Temple's bound by hand for the lowest Pᵉ level of charges −2, −3, +6 with masses 8, 1, 32

Particles 1, 2 and 3 have charges −2, −3, +6 and masses 8, 1, 32, and move in continuous space. With ħ = 1,
H = p₁²/16 + p₂²/2 + p₃²/64 − 12/r₁ − 18/r₂ + 6/r₁₂,
where r₁ and r₂ are measured from particle 3 and p₃ = −p₁ − p₂.
The Pᵉ sector has L = 1 and even parity. It has no s orbitals, so its continuum starts at E∞ = −115.2, the 2p energy of the pair (1, 3), whose reduced mass is 6.4. Enclose its lowest level E₁ with a single exponential, relative to the binding energy B = E∞ − E₁.

Bounds are rounded outwards (lower ones down, upper ones up). Gaps and the final percentages come from the printed numbers.

Removing the recoil. Particle 3's kinetic energy and a share of particle 1's attraction form a hydrogenic problem, with no s wave in this sector, so p₃²/64 − 2.4/r₁ ≥ −32 × 2.4²/8. That leaves an atom with a fixed centre:
H ≥ H′ = p₁²/16 + p₂²/2 − 9.6/r₁ − 18/r₂ + 6/r₁₂ − 23.04

The next level. Removing the positive term 6/r₁₂ lowers the first levels to −155.7 (2p2p), −133.2 (2p3p), −125.325 (2p4p) and −121.68 (2p5p). On 2p2p, 2p3p and 2p4p, r₁₂ has the matrix D ≈ [0.286645, −0.0961982, −0.0399499; −0.0961982, 0.698430, −0.207768; −0.0399499, −0.207768, 1.28003], and by Cauchy–Schwarz 1/r₁₂ is at least the operator that is D⁻¹ on them and 0 elsewhere (Bazley's projection). Adding 6D⁻¹ to their energies gives [−133.4395, 3.4388, 1.2529; 3.4388, −123.6422, 1.6587; 1.2529, 1.6587, −120.3293], with eigenvalues −134.561, −123.685 and −119.166. 2p5p and the higher states stay put, so, rounding down, E₂ ≥ −123.69. With no level in between, (H − E₁)(H + 123.69) ≥ 0, which is Temple's E₁ ≥ ⟨H⟩ − σ²/(−123.69 − ⟨H⟩) for a state with ⟨H⟩ < −123.69 and variance σ².

An uncorrelated function. Take φ = A exp(−38.4r₁ − 6r₂), with wⱼ = xⱼ + iyⱼ, A = w₁z₂ − z₁w₂ and θᵢ the angle at particle i:
Hφ/φ = −133.7625 − 5.625/r₂ + 6/r₁₂ − 7.2 cos θ₃.
Here ⟨1/r₂⟩ = 3, ⟨1/r₁₂⟩ ≈ 2.93328 and ⟨cos θ₃⟩ = 0, so ⟨H⟩ ≈ −133.7625 − 16.8750 + 17.5997 = −133.0378, which rounds up to −133.037. Also ⟨1/r₁₂²⟩ ≈ 11.2886, ⟨1/r₂²⟩ = 12, ⟨1/(r₂r₁₂)⟩ ≈ 11.4210, ⟨cos² θ₃⟩ = 0.2 and ⟨cos θ₃/r₁₂⟩ ≈ 0.136521. The covariances of 1/r₂, 1/r₁₂ and cos θ₃ are
[3.00000, 2.62116, 0; 2.62116, 2.68447, 0.136521; 0, 0.136521, 0.200000].
Weighted by the coefficients in Hφ/φ, the diagonal gives 94.92 + 96.64 + 10.37 and the cross terms −188.72, so σ² ≈ 13.21. Subtracting 13.21/9.347 gives −134.451 ≤ E₁ ≤ −133.037.

A correlated function. Take φ = A exp(−38.4r₁ − 6r₂ + 0.05r₁₂):
Hφ/φ ≈ −133.7639 − 5.625/r₂ + 5.8875/r₁₂ + 0.24 cos θ₁ + 0.3 cos θ₂ − 7.2 cos θ₃.
Here ⟨1/r₂⟩ ≈ 2.97555, ⟨1/r₁₂⟩ ≈ 2.90929, ⟨cos θ₁⟩ ≈ 0.152828, ⟨cos θ₂⟩ ≈ 0.978096 and ⟨cos θ₃⟩ ≈ −0.00127356, so ⟨H⟩ ≈ −133.7639 − 16.7375 + 17.1284 + 0.0367 + 0.2934 + 0.0092 = −133.0337, which rounds up to −133.033. The covariances of 1/r₂, 1/r₁₂, cos θ₁, cos θ₂ and cos θ₃ are
[2.9529, 2.5822, 0.13449, −0.048976, 6.3770e-5; 2.5822, 2.6416, −0.0070209, −0.044934, 0.13449; 0.13449, −0.0070209, 0.19628, −0.0023403, −0.19078; −0.048976, −0.044934, −0.0023403, 0.0020919, −0.0025508; 6.3770e-5, 0.13449, −0.19078, −0.0025508, 0.19997].
Weighted by the coefficients in Hφ/φ, the diagonal gives 93.43 + 91.56 + 0.01 + 0.0002 + 10.37 and the cross terms −182.13, so σ² ≈ 13.24. Subtracting 13.24/9.343 gives −134.451 ≤ E₁ ≤ −133.033.

For scale, a separate calculation with 85 Hylleraas terms gives −133.09645 ≤ E₁ ≤ −133.09625, whose upper end gives B ≈ 17.9. These are several choices of exp(−αr₁ − βr₂ + γr₁₂), some tuned on a coarse grid:
choice | α, β, γ | E₁ ≤ | σ² | E₁ ≥ | gap/B
hydrogenic | 38.4, 96/11, 0 | −129.434 | 176 | −160.1 | 1.7
tuned for ⟨H⟩ at γ = 0 | 38.4, 6, 0 | −133.037 | 13.21 | −134.451 | 0.079
tuned for Temple at γ = 0 | 38.4, 6, 0 | −133.037 | 13.21 | −134.451 | 0.079
tuned for ⟨H⟩ | 38.4, 6, −0.05 | −133.039 | 13.3 | −134.462 | 0.079
tuned for Temple | 38.4, 6, 0.05 | −133.033 | 13.24 | −134.451 | 0.079
exact cusps | 38.4, 96/11, 8/3 | −132.181 | 103.7 | −144.4 | 0.68

One more term, ψ = (1 + t f) A exp(−38.4r₁ − 6r₂ + 0.05r₁₂), with t chosen for the lower bound:
f | t | E₁ ≤ | σ² | E₁ ≥ | gap/B
r₁₂² | −0.34 | −133.0064 | 12.35 | −134.333 | 0.074
r₁r₂ cos θ₃ | 1.4 | −133.064 | 9.58 | −134.086 | 0.057
r₂² | 1.5 | −132.487 | 15.23 | −134.219 | 0.097
The table leaves out f = r₁₂, (r₁ − r₂)², r₁r₂, r₁, r₂ and (r₁₂ − r₂), each of which removes under 3% of the lower bound's error. For f = r₁r₂ cos θ₃, in Lehmann's form, E₁ ≥ −123.69 + ‖(H + 123.69)ψ‖²/⟨ψ|H + 123.69|ψ⟩ ≈ −123.69 − (100.54 − 4.4827t + 1.6371t²)/(9.3436 + 0.047806t − 0.017200t²), which at t = 1.4 is at least −134.086.

Measured from −133.09625, that function's upper bound is 0.18% of B higher and its lower bound 5.5% lower, against 130% without repulsion. Bazley's small matrix itself gives E₁ ≥ −134.57, which is 8.2% lower.